Two-electron density-matrix bounds for H₃SiCHS with C–H1 at 1.9 Å, (8e, 8o)

The model geometry is Cs, with these bond lengths in Å: C–S 1.62; Si–C 1.89; C–H1 1.10; Si–H2 1.48; Si–H3, Si–H4 1.49. Angles: S–C–Si 124°, H2–Si–C 110°, H3–Si–C 109°, H1–C–Si 117°. Dihedrals: H3–Si–C–S 121°, H2–Si–C–S 0°, H1–C–Si–H2 180°. From there C–H1 is set to 1.9 Å, the pieces moving rigidly. H is the Coulomb Hamiltonian of 8 electrons in the 8 natural orbitals of a ¹A′ CASSCF/cc-pVDZ solution, with 16 inner orbitals (13 a′, 3 a″) kept full. This finite model is defined by its integrals in double precision, and its lower bounds say nothing about the continuum.

Orbitals (Cs labels; main atomic weights):
1 (a′): σ(Si–H2); H2 1s 39%, Si 3p 26%, Si 3s 16%
2 (a′): σ(Si–C, Si–H2); Si 3p 32%, C 2p 27%, C 2s 23%
3 (a″): π(C–S); S 3p 57%, C 2p 41%
4 (a′): σ(C–H1); H1 1s 51%, C 2p 39%
5 (a′): σ*(C–H1); H1 1s 48%, C 2p 36%
6 (a″): π*(C–S); C 2p 57%, S 3p 42%
7 (a′): σ*(Si–C, Si–H2); Si 3s 30%, H2 1s 21%, Si 3p 20%
8 (a′): σ*(Si–C, Si–H2); Si 3p 54%, H2 1s 21%, non-valence 11%

The determinant Φ with occupations |22220000⟩ lies at −726.4912 hartree. E is H's lowest singlet eigenvalue, in millihartree (mEh) from there, and −E will be called the correlation energy. How closely does each positivity condition bound E, and what does it forbid?

Energy bounds are rounded outwards (lower ones down, upper ones up). The gaps and percentages that follow come from the printed numbers, and are rounded down where marked ≥.

⟨H⟩ is linear in the one- and two-electron density matrices (the moments), so its minimum under conditions that every state obeys is a lower bound, here certified in interval arithmetic. The minimizing moments are called the optimum. With annihilators a, occupations n = a†a and their total N, ⟨B†B⟩ ≥ 0 for any linear combination B of monomials aa (D), a†a† (Q) or a†a (G). For aaa (T1) or a†aa (T2), the three-electron terms cancel in ⟨B†B + BB†⟩ ≥ 0. The moments are spin-invariant, and obey the sum rules ⟨X(N − 8)⟩ = ⟨XS_z⟩ = 0 for X = 1 or a†a. So the 8 electrons form 10 singlet and 18 triplet pairs, as do the 8 holes. The 616 distinct moments fill blocks of these sizes.
operators | A′ | A″
D, Q, spin 0 | 24 | 12
D, Q, spin 1 | 16 | 12
G, spin 0 | 40 | 24
G, spin 1 | 40 | 24
T1, spin 1/2 | 94 | 74
T1, spin 3/2 | 26 | 30
T2, spin 1/2 | 288 | 224
T2, spin 3/2 | 120 | 104

H couples Φ by V = 164 mEh to a function with occupations |22202000⟩ that lies Δ = 500 above it, so those two alone reach about Δ/2 − √(V² + Δ²/4) = −49. Full CI (924 ¹A′ functions) gives a state Ψ with the leading weights |22220000⟩ 0.854, |22202000⟩ 0.070, |22020200⟩ 0.042, |22111100⟩ 0.0054, |11220011⟩ 0.0043, |22002200⟩ 0.0036 and occupations 1.982, 1.977, 1.896, 1.841, 0.160, 0.106, 0.023, 0.015. Ψ proves E ≤ −116.652 and is numerically exact, so a lower bound's gap to that is its own slack. Among cheaper upper bounds, CISD (87 functions) gives −106.4, CISDT (299 functions) gives −107.2 and CISDTQ (625 functions) gives −116.29.

In the ladder, Pauli caps each spin orbital at one electron. An eigenvalue is the least value of a condition's mean square over B with coefficients of norm 1, and the last column has those below −10⁻⁵ of the next two conditions, at each optimum.
conditions | E ≥ | gap | gap over −E | seconds | eigenvalues
D | −3738 | 3621.348 | 3104% | 0.2 | Q −3.0, G −12
D+Pauli | −2314 | 2197.348 | 1884% | 0.2 | Q −1.0, G −5.2
DQ | −589 | 472.348 | 405% | 0.2 | G −3.0, T1 −0.50
DG | −131.60 | 14.948 | 13% | 0.3 | Q −0.058, T1 −0.056
DQG | −125.37 | 8.718 | 7.5% | 0.3 | T1 −0.012, T2 −0.020
DQG+T1 | −119.43 | 2.778 | 2.4% | 0.8 | T2 −0.0032
DQG+T2 | −117.022 | 0.370 | 0.32% | 4.0 | T1 −0.00003
DQG+T1+T2 | −117.020 | 0.368 | 0.32% | 3.9 | –

D alone lets orbital 1 [σ(Si–H2)] hold 3.41 electrons, and Pauli closes 39% of the D gap.

The D+Pauli optimum violates Q, for example on orbital 1 [σ(Si–H2)]. For B = a†₁↑a†₁↓, B†B = (1−n₁↑)(1−n₁↓) = 1 − n₁↑ − n₁↓ + n₁↑n₁↓ has the mean 0.006 in Ψ, but −0.868 in that optimum. In all, Q closes 79% of the D+Pauli gap. Imposing this inequality alone gives E ≥ −2184, or 7.5% of the gain from Q.

The DQ optimum violates G, for example on orbitals 3 [π(C–S)] and 8 [σ*(Si–C, Si–H2)]. For B = a†₃↑a₈↓, B†B = (1−n₃↑)n₈↓ = n₈↓ − n₃↑n₈↓ has the mean 0.001 in Ψ, but −1.039 in that optimum. In all, G closes 98% of the DQ gap. Imposing this inequality alone gives E ≥ −587, or 0.4% of the gain from G. All of G on these 2 orbitals gives E ≥ −586, or 0.6% of that gain.

The DG optimum violates Q, for example on orbitals 2 [σ(Si–C, Si–H2)], 4 [σ(C–H1)] and 5 [σ*(C–H1)]. Take B₁ = a†₅↑a†₅↓, B₂ = a†₄↑a†₄↓ and B₃ = a†₂↑a†₂↓.
rounded mean of | Ψ | DG
B₁†B₁ = (1−n₅↑)(1−n₅↓) = 1 − n₅↑ − n₅↓ + n₅↑n₅↓ | 0.915 | 0.913
B₂†B₂ = (1−n₄↑)(1−n₄↓) = 1 − n₄↑ − n₄↓ + n₄↑n₄↓ | 0.075 | 0.079
B₃†B₃ = (1−n₂↑)(1−n₂↓) = 1 − n₂↑ − n₂↓ + n₂↑n₂↓ | 0.006 | 0.004
B₁†B₂ = a₅↓a₅↑a†₄↑a†₄↓ = a†₄↑a†₄↓a₅↓a₅↑ | −0.262 | −0.269
B₁†B₃ = a₅↓a₅↑a†₂↑a†₂↓ = a†₂↑a†₂↓a₅↓a₅↑ | −0.013 | −0.051
B₂†B₃ = a₄↓a₄↑a†₂↑a†₂↓ = a†₂↑a†₂↓a₄↓a₄↑ | 0.004 | −0.004
For B = B₁ + 3B₂ + 3B₃, the last column gives ⟨B†B⟩ = 0.913 + 9×0.079 + 9×0.004 − 6×0.269 − 6×0.051 − 18×0.004 = −0.332, against 0.066 in Ψ. In all, Q closes 42% of the DG gap. Imposing this 3×3 block alone gives E ≥ −131.35, or 4.0% of the gain from Q. All of Q on these 3 orbitals gives E ≥ −131.08, or 8.3% of that gain.

The DQG optimum violates T1, for example on orbitals 3 [π(C–S)], 4 [σ(C–H1)], 5 [σ*(C–H1)] and 6 [π*(C–S)]. Take B₁ = a₅↓a₅↑a₃↑ and B₂ = a₆↓a₅↑a₄↑ (braces are anticommutators).
rounded mean of | Ψ | DQG
{B₁†, B₁} = n₃↑n₅↑n₅↓ + (1−n₃↑)(1−n₅↑)(1−n₅↓) = 1 − n₃↑ − n₅↑ − n₅↓ + n₃↑n₅↑ + n₃↑n₅↓ + n₅↑n₅↓ | 0.116 | 0.114
{B₂†, B₂} = n₄↑n₅↑n₆↓ + (1−n₄↑)(1−n₅↑)(1−n₆↓) | 0.004 | 0.002
{B₁†, B₂} = [n₅↑ + (1−n₅↑)]a†₃↑a†₅↓a₆↓a₄↑ = a†₃↑a†₅↓a₆↓a₄↑ | 0.018 | 0.027
In the last column the cross term's size exceeds the Cauchy–Schwarz limit √(0.114×0.002) = 0.015. For B = B₁ − 3B₂, ⟨B†B + BB†⟩ = 0.114 + 9×0.002 − 6×0.027 = −0.030, against 0.044 in Ψ. In all, T1 closes 68% of the DQG gap. Imposing this 2×2 block alone gives E ≥ −125.19, or 3.0% of the gain from T1. All of T1 on these 4 orbitals gives E ≥ −124.73, or 11% of that gain.

The DQG optimum violates T2, for example on orbitals 3 [π(C–S)], 4 [σ(C–H1)], 5 [σ*(C–H1)] and 6 [π*(C–S)]. Take B₁ = a†₃↓a₆↑a₄↑ and B₂ = a†₄↓a₅↑a₄↑.
rounded mean of | Ψ | DQG
{B₁†, B₁} = (1−n₃↓)n₄↑n₆↑ + n₃↓(1−n₄↑)(1−n₆↑) = n₃↓ − n₃↓n₄↑ − n₃↓n₆↑ + n₄↑n₆↑ | 0.116 | 0.112
{B₂†, B₂} = n₄↑(1−n₄↓)n₅↑ + (1−n₄↑)n₄↓(1−n₅↑) | 0.003 | 0.001
{B₁†, B₂} = −[n₄↑ + (1−n₄↑)]a†₄↓a†₆↑a₅↑a₃↓ = −a†₄↓a†₆↑a₅↑a₃↓ | −0.018 | −0.027
In the last column the cross term's size exceeds the Cauchy–Schwarz limit √(0.112×0.001) = 0.011. For B = B₁ + 3B₂, ⟨B†B + BB†⟩ = 0.112 + 9×0.001 − 6×0.027 = −0.041, against 0.035 in Ψ. In all, T2 closes 96% of the DQG gap. Imposing this 2×2 block alone gives E ≥ −125.03, or 4.1% of the gain from T2. All of T2 on these 4 orbitals gives E ≥ −124.58, or 9.5% of that gain.

The DQG+T1 optimum violates T2, for example on orbitals 2 [σ(Si–C, Si–H2)], 3 [π(C–S)], 4 [σ(C–H1)] and 7, 8 [σ*(Si–C, Si–H2)]. Take B₁ = a†₄↓a₄↑a₂↑, B₂ = a†₇↓a₇↑a₂↑, B₃ = a†₃↓a₃↑a₂↑ and B₄ = a†₈↓a₈↑a₂↑.
rounded mean of | Ψ | DQG+T1
{B₁†, B₁} = n₂↑n₄↑(1−n₄↓) + (1−n₂↑)(1−n₄↑)n₄↓ = n₄↓ + n₂↑n₄↑ − n₂↑n₄↓ − n₄↑n₄↓ | 0.00385 | 0.00398
{B₂†, B₂} = n₂↑n₇↑(1−n₇↓) + (1−n₂↑)(1−n₇↑)n₇↓ | 0.00448 | 0.00394
{B₃†, B₃} = n₂↑n₃↑(1−n₃↓) + (1−n₂↑)(1−n₃↑)n₃↓ | 0.00375 | 0.00390
{B₄†, B₄} = n₂↑n₈↑(1−n₈↓) + (1−n₂↑)(1−n₈↑)n₈↓ | 0.00403 | 0.00388
{B₁†, B₂} = [n₂↑ + (1−n₂↑)]a†₄↑a†₇↓a₇↑a₄↓ = a†₄↑a†₇↓a₇↑a₄↓ | −0.00020 | 0.00002
{B₁†, B₃} = [n₂↑ + (1−n₂↑)]a†₃↓a†₄↑a₄↓a₃↑ = a†₃↓a†₄↑a₄↓a₃↑ | −0.00278 | −0.00358
{B₁†, B₄} = [n₂↑ + (1−n₂↑)]a†₄↑a†₈↓a₈↑a₄↓ = a†₄↑a†₈↓a₈↑a₄↓ | 0.00014 | 0.00021
{B₂†, B₃} = [n₂↑ + (1−n₂↑)]a†₃↓a†₇↑a₇↓a₃↑ = a†₃↓a†₇↑a₇↓a₃↑ | 0.00038 | 0.00087
{B₂†, B₄} = [n₂↑ + (1−n₂↑)]a†₇↑a†₈↓a₈↑a₇↓ = a†₇↑a†₈↓a₈↑a₇↓ | −0.00343 | −0.00316
{B₃†, B₄} = [n₂↑ + (1−n₂↑)]a†₃↑a†₈↓a₈↑a₃↓ = a†₃↑a†₈↓a₈↑a₃↓ | 0.00020 | 0.00014
For B = 3B₁ − 2B₂ + 3B₃ − 2B₄, the last column gives ⟨B†B + BB†⟩ = 9×0.00398 + 4×0.00394 + 9×0.00390 + 4×0.00388 − 12×0.00002 − 18×0.00358 − 12×0.00021 − 12×0.00087 − 8×0.00316 − 12×0.00014 = −0.00240, against 0.01872 in Ψ. In all, T2 closes 87% of the DQG+T1 gap. Imposing this 4×4 block alone gains next to nothing. All of T2 on these 5 orbitals gives E ≥ −119.40, or 1.2% of the gain from T2.

The optima's moments, here and above, are uncertified. In this selection, n with no arrow counts both spins, and S is an orbital's spin.
rounded mean of | Ψ | DQG+T1+T2 | DQG+T1 | DQG | DQ
n₁ | 1.982 | 1.982 | 1.981 | 1.979 | 1.000
n₂ | 1.977 | 1.976 | 1.974 | 1.972 | 1.000
n₃ | 1.896 | 1.895 | 1.893 | 1.886 | 1.000
n₄ | 1.841 | 1.840 | 1.837 | 1.834 | 1.000
n₅ | 0.160 | 0.161 | 0.164 | 0.168 | 1.000
n₆ | 0.106 | 0.107 | 0.111 | 0.117 | 1.000
n₇ | 0.023 | 0.023 | 0.024 | 0.026 | 1.000
n₈ | 0.015 | 0.016 | 0.016 | 0.019 | 1.000
a†₅↑a†₅↓a₄↓a₄↑ | −0.262 | −0.262 | −0.264 | −0.269 | −0.093
a†₆↑a†₆↓a₃↓a₃↑ | −0.210 | −0.210 | −0.212 | −0.219 | 0.000
a†₇↑a†₇↓a₁↓a₁↑ | −0.054 | −0.054 | −0.058 | −0.066 | 0.032
S₇·S₈ | −0.005 | −0.005 | −0.005 | −0.004 | 0.018
S₅·S₆ | −0.005 | −0.005 | −0.006 | −0.001 | −0.013

So −117.020 ≤ E ≤ −116.652. CISD provably holds at least 106.4/125.37 ≥ 84.8% of the correlation energy by DQG, and 106.4/117.020 ≥ 90.9% by DQG+T1+T2.